A two-dimensional donor in a disc with a magnetic field: hypervirial bounds

In effective atomic units, H = ½(−i∇ + A)² − 1/r acts in the 2D continuum region r < 4, with ψ = 0 at r = 4. The vector potential A_φ = 0.25r describes a uniform field B = 0.5. States go as e^(imφ). Use moments of the density to locate E, the lowest level with m = −3, and its force on the wall at r = R = 4, meaning −∂E/∂R at fixed potential. Levels are counted within that sector.

Bounds, including intermediate ones, are rounded outwards (lower ones down, upper ones up), and the e at which the search starts is rounded down. Gaps come from the printed numbers.

Here ½(m/r + A_φ)² = 4.5/r² − 0.75 + 0.03125r². With r = 4x and e = 32E, u = √r × (radial function) obeys −u″ + Qu = eu, where Q = (35/4)/x² − 8/x − 24 + 16x². Let ∫u² dx = 1 and w = u′(1)². For g(0) = 0, the commutator with g∂ + ∂g gives ⟨Dg⟩ = g(1)w, where Dg = ½g‴ + 2(e − Q)g′ − Q′g. So
  g = x: w = 2e + 8⟨1/x⟩ + 48 − 64⟨x²⟩
  g = x²: w = 4e⟨x⟩ − (35/2)⟨1/x⟩ + 24 + 96⟨x⟩ − 96⟨x³⟩
  g = x³: w = 6e⟨x²⟩ − 32 + 40⟨x⟩ + 144⟨x²⟩ − 128⟨x⁴⟩
  g = x⁴: w = 8e⟨x³⟩ − (81/2)⟨x⟩ + 56⟨x²⟩ + 192⟨x³⟩ − 160⟨x⁵⟩
  g = x⁵: w = 10e⟨x⁴⟩ − 40⟨x²⟩ + 72⟨x³⟩ + 240⟨x⁴⟩ − 192⟨x⁶⟩
  g = x⁶: w = 12e⟨x⁵⟩ − (55/2)⟨x³⟩ + 88⟨x⁴⟩ + 288⟨x⁵⟩ − 224⟨x⁷⟩
  g = x⁷: w = 14e⟨x⁶⟩ + 104⟨x⁵⟩ + 336⟨x⁶⟩ − 256⟨x⁸⟩
  g = x⁸: w = 16e⟨x⁷⟩ + (91/2)⟨x⁵⟩ + 120⟨x⁶⟩ + 384⟨x⁷⟩ − 288⟨x⁹⟩
If Dg > 0 inside and g(1) ≤ 0, the two sides have opposite signs, so no level has that e. Dg is linear in e, so checking two energies excludes all between. The windows below are placed knowing the levels, from local-energy bounds.

The terms −0.75 + 0.03125r² are at least −0.75. Removing the wall at r = 4 lowers every level, to the Coulomb level n = 3 + 1/2 = 7/2, so E ≥ −1²/(2·3.5²) − 0.75 ≥ −0.7909. The search therefore starts at e = −26.

g = x − 2x² + x³ has g(1) = 0 and
  x·Dg = e(2x − 8x² + 6x³) + 43 − 32x − 152x² + 80x³ + 192x⁴ − 128x⁵.
At e = −26 that is 43 − 84x + 56x² − 76x³ + 192x⁴ − 128x⁵, whose coefficients of x^j(1 − x)^(5 − j) are 43, 131, 150, 18, 87, 3.
At e = −8 that is 43 − 48x − 88x² + 32x³ + 192x⁴ − 128x⁵, which stays above 1.3 on 0 < x < 1, coming closest near x = 0.78.
This excludes −26 ≤ e ≤ −8.

g = x − 4x³ + 3x⁴ has g(1) = 0 and
  x·Dg = e(2x − 24x³ + 24x⁴) + 8 + 176x − (563/2)x² − 472x³ + 576x⁴ + 512x⁵ − 480x⁶.
At e = −8 that is 8 + 160x − (563/2)x² − 280x³ + 384x⁴ + 512x⁵ − 480x⁶, which stays above 7.6 on 0 < x < 1, coming closest near x = 0.68.
At e = −3 that is 8 + 170x − (563/2)x² − 400x³ + 504x⁴ + 512x⁵ − 480x⁶, which stays above 2.3 on 0 < x < 1, coming closest near x = 0.69.
This excludes −8 ≤ e ≤ −3.

g = x − 7x² + 30x³ − 58x⁴ + 48x⁵ − 14x⁶ has g(1) = 0 and
  x·Dg = e(2x − 28x² + 180x³ − 464x⁴ + 480x⁵ − 168x⁶) + 261/2 − 1080x + 2877x² − 912x³ − 6623x⁴ + 6448x⁵ + 5248x⁶ − 9216x⁷ + 3136x⁸.
At e = −3 that is 261/2 − 1086x + 2961x² − 1452x³ − 5231x⁴ + 5008x⁵ + 5752x⁶ − 9216x⁷ + 3136x⁸, which stays above 2.4 on 0 < x < 1, coming closest near x = 1.
At e = 3 that is 261/2 − 1074x + 2793x² − 372x³ − 8015x⁴ + 7888x⁵ + 4744x⁶ − 9216x⁷ + 3136x⁸, which stays above 0.6 on 0 < x < 1, coming closest near x = 0.67.
This excludes −3 ≤ e ≤ 3.

g = x − 16x² + 112x³ − 414x⁴ + 838x⁵ − 928x⁶ + 527x⁷ − 120x⁸ has g(1) = 0 and
  x·Dg = e(2x − 64x² + 672x³ − 3312x⁴ + 8380x⁵ − 11136x⁶ + 7378x⁷ − 1920x⁸) + 288 − 3920x + 19711x² − 40640x³ + 7904x⁴ + 105120x⁵ − 151676x⁶ + 1776x⁷ + 161792x⁸ − 134912x⁹ + 34560x¹⁰.
At e = 24 that is 288 − 3872x + 18175x² − 24512x³ − 71584x⁴ + 306240x⁵ − 418940x⁶ + 178848x⁷ + 115712x⁸ − 134912x⁹ + 34560x¹⁰, which stays above 0.51 on 0 < x < 1, coming closest near x = 0.77.
At e = 34 that is 288 − 3852x + 17535x² − 17792x³ − 104704x⁴ + 390040x⁵ − 530300x⁶ + 252628x⁷ + 96512x⁸ − 134912x⁹ + 34560x¹⁰, which stays above 0.42 on 0 < x < 1, coming closest near x = 0.45.
This excludes 24 ≤ e ≤ 34.

Local-energy bounds show that the lowest level is the only one between e = 3 and 24, with the next Δ ≈ 50.8 higher. For each degree of g, linear programs extend chains of excluded windows inwards from those two values until the steps become small, each aimed part of the way to the known level and checked exactly. On what is left, any g with g(1) = 1 puts w between the extremes of Dg.
degree | new windows | e ≥ | e ≤ | gap/Δ | w ≥ | w ≤ | seconds
4 | 0 | 3 | 24 | 0.41 | 38 | 84 | 0.06
6 | 3 | 5 | 24 | 0.37 | 43 | 84 | 0.1
8 | 13 | 9.6 | 13.0 | 0.067 | 52.9 | 60.2 | 0.4
10 | 11 | 10.78 | 11.18 | 0.0079 | 55.47 | 56.32 | 0.4
12 | 12 | 10.946 | 10.986 | 7.9e-4 | 55.828 | 55.911 | 0.6
14 | 12 | 10.9644 | 10.9676 | 6.3e-5 | 55.8660 | 55.8727 | 0.7
The best of these give 0.34263 ≤ E ≤ 0.34274, and the force w/(2R³) = w/128 lies between 0.436453 and 0.436506.

The eigenfunction has e ≈ 10.97, ⟨1/x⟩ ≈ 1.656, ⟨x⟩ ≈ 0.6385 and ⟨x²⟩ ≈ 0.4267 (uncertified), so the first relation reads w ≈ 21.94 + 13.25 + 48.00 − 27.31 ≈ 55.9.